Extended Bose–Hubbard model on the Cairo pentagonal lattice at filling 1

Each site of the infinite Cairo pentagonal lattice holds any number of bosons, n = b†b. An A site (1/3 of all) has 4 AB bonds, and a B site has 2 AB bonds and 1 BB bond.
H = −Σ_AB K_ij − ½ Σ_BB K_ij + 2 Σ_AB n_i n_j + Σ_BB n_i n_j + Σ u_i, with K_ij = b_i†b_j + h.c. and u = 10n(n − 1).
Bound e, the lowest energy per site at mean density ⟨n⟩ = 1.

Bounds and percentage ranges are rounded outwards (lower ends down, upper ends up). Gaps and other percentages come from the printed numbers.

Anderson's bound writes H as a sum of overlapping cluster Hamiltonians h, each at least its lowest level. A chemical potential handles the density: replacing u by v = u − 10n shifts e by −10. Each h conserves N = Σ n, so small N can be diagonalized (levels at or near the minimum are rounded down, to certified floors). For the tail of large N, h is bounded by a sum of one-site floors, since ±K_ij ≤ n_i + n_j, and n_i n_j ≥ 0.
An AB bond, from A to B, has h = −K₁₂ + 2n₁n₂ + ¼v₁ + 0.4v₂. On |0, 2⟩, |1, 1⟩, |2, 0⟩ it is [0, −√2, 0; −√2, −9/2, −√2; 0, −√2, 0]. For N = 0…3 the lowest levels are 0, −4.5, −5.2604, −1.679. For whole n the floor is 2.5n² − 6n ≥ 3n − 8 on A and 4n² − 9n ≥ 3n − 8 on B, so h ≥ 3N − 16, which is at least −4 from N = 4 on.
A BB bond has h = −½K₁₂ + n₁n₂ + 0.2(v₁ + v₂). On |1, 1⟩, |2, 0⟩ (symmetrized) it is [−3, −1; −1, 0]. For N = 0…3 the lowest levels are 0, −2.5, −3.3028, −1.106. For whole n the floor is 2n² − 4.5n ≥ 2n − 5 on each end, so h ≥ 2N − 10, which is at least −2 from N = 4 on.
So e ≥ 10 + 4/3 × (−5.2604) + 1/3 × (−3.3028) ≥ 1.885.

For the star of bonds around an A site, let h be 0.84u − 11.91n at the centre, plus the mean of 0.5u − 11.58n − 2.28K + 4.4n n_centre over its 4 AB neighbours. For N = 0…9 the lowest levels are 0, −12.052, −14.346, −16.383, −18.207, −19.791, −19.7976, −19.424, −18.727, −17.617, and none is below −15.290 from there to N = 14. For whole n the floor is 8.4n² − 22.59n ≥ 3.9n − 19.38 on the centre and 1.25n² − 4.715n ≥ 3.9n − 14.595 on each of 4 tips, so h ≥ 3.9N − 77.76, which is at least −19.26 from N = 15 on.
For the star of bonds around a B site, let h be 0.71u − 9.1n at the centre, plus the mean of 0.08u − 1.795n − 0.86K + 1.8n n_centre over its 2 AB neighbours, plus 0.04u − 0.61n − 0.25K + 0.5n n_centre for its BB neighbour. For N = 0…6 the lowest levels are 0, −9.152, −9.393, −9.519, −9.514, −9.01, −8.34, and none is below −7.489 from there to N = 13. For whole n the floor is 7.1n² − 17.31n ≥ 1.5n − 11.71 on the centre, 0.4n² − 1.7275n ≥ 1.5n − 6.51 on each of 2 tips and 0.4n² − 1.26n ≥ 1.5n − 4.68 on one tip, so h ≥ 1.5N − 29.41, which is at least −8.41 from N = 14 on.
The stars add up to H with u replaced by u − 15.5n, so e ≥ 15.5 + 1/3 × (−19.7976) + 2/3 × (−9.519) ≥ 2.554.

Trial states bound e from above. The best Gutzwiller product of one-site states that was found has n = 1. On-site energy 0, neighbours' interaction 3 and hopping 0 give e ≤ 3.000. Products of clusters of 2 sites, holding 1/4 of the AB bonds and 1/2 of the BB bonds, give 2.917. Those of 4 sites, holding 9/16 of the AB bonds, give 2.831. A pair gas starts from n = 1 everywhere, with energy 3. Exciting a bond to (|2, 0⟩ + |0, 2⟩)/√2 costs Δ = 18 and 19, with matrix element τ = 2 and 1 on AB and BB bonds. Let ψ be the square root of a distribution that excites disjoint bonds with weight y² each, y = 0.1 and 0.05. As ψ ≥ 0 and no off-diagonal element of H is positive, other hops can be dropped, and a bond that is excited with probability w adds at most w(Δ − 2τ/y). The monomer–dimer recursion gives w ≥ 0.009504 and 0.002399. With 4/3 and 1/3 bonds per site that adds at most −0.295, so e ≤ 2.705.

In the table, a cluster's bonds first have equal weights within a class, each with its share of its ends. Then each u, n, K_ij and n_i n_j gets its own weight. The chemical potential is optimized for every entry. Sectors up to the listed N (lower for a row's smaller clusters) are certified one by one, on symmetric states, which hold the lowest level by Perron–Frobenius. A double star is a bond and every bond that touches it. An asterisk means that the tail's floor is reached, so a higher N could do better. Gaps from the reweighted bounds to 2.705 are relative to T = 0.539, the size of the retained hopping energy in the pair gas.
clusters | sites | N ≤ | states in the largest sector | e ≥ (equal) | e ≥ (reweighted) | gap | seconds
bonds | 2, 2 | 24 | 25 | 1.885 | 1.890 | 151% | 0.1
stars | 5, 4 | 16 | 359 | 2.478 | 2.560 | 27% | 2
pentagons | 5 | 10 | 511 | 2.434 | 2.463 | 45% | 0.5
double stars | 7, 6 | 21 | 69146 | 2.499 | 2.613* | 17% | 86

For the double stars, leaving the weights of n, of u or of the bonds unoptimized gives 2.577, 2.521 or 2.566. With all weights free, also making equivalent sites agree on every P(n) up to n = 4 gives 2.618. Thus 2.618 ≤ e ≤ 2.705, and the Gutzwiller bound is too high by 54% to 71% of T.

With the hopping scaled by s, using reweighted stars:
s | e ≥ | Gutzwiller e ≤ | its largest |⟨b⟩|
1/4 | 2.977 (limited by the tail) | 3.000 | 0
1/2 | 2.905 | 3.000 | 0
3/4 | 2.769 | 3.000 | 0
5/4 | 2.273 | 2.949 | 0.49
3/2 | 1.910 | 2.730 | 0.67
2 | 0.999 | 1.996 | 0.80
As e is concave in s, the true hopping energy at s = 1 is at least (1.91 − 2.705)/0.5 = −1.59 and at most (2.705 − 2.905)/0.5 = −0.4.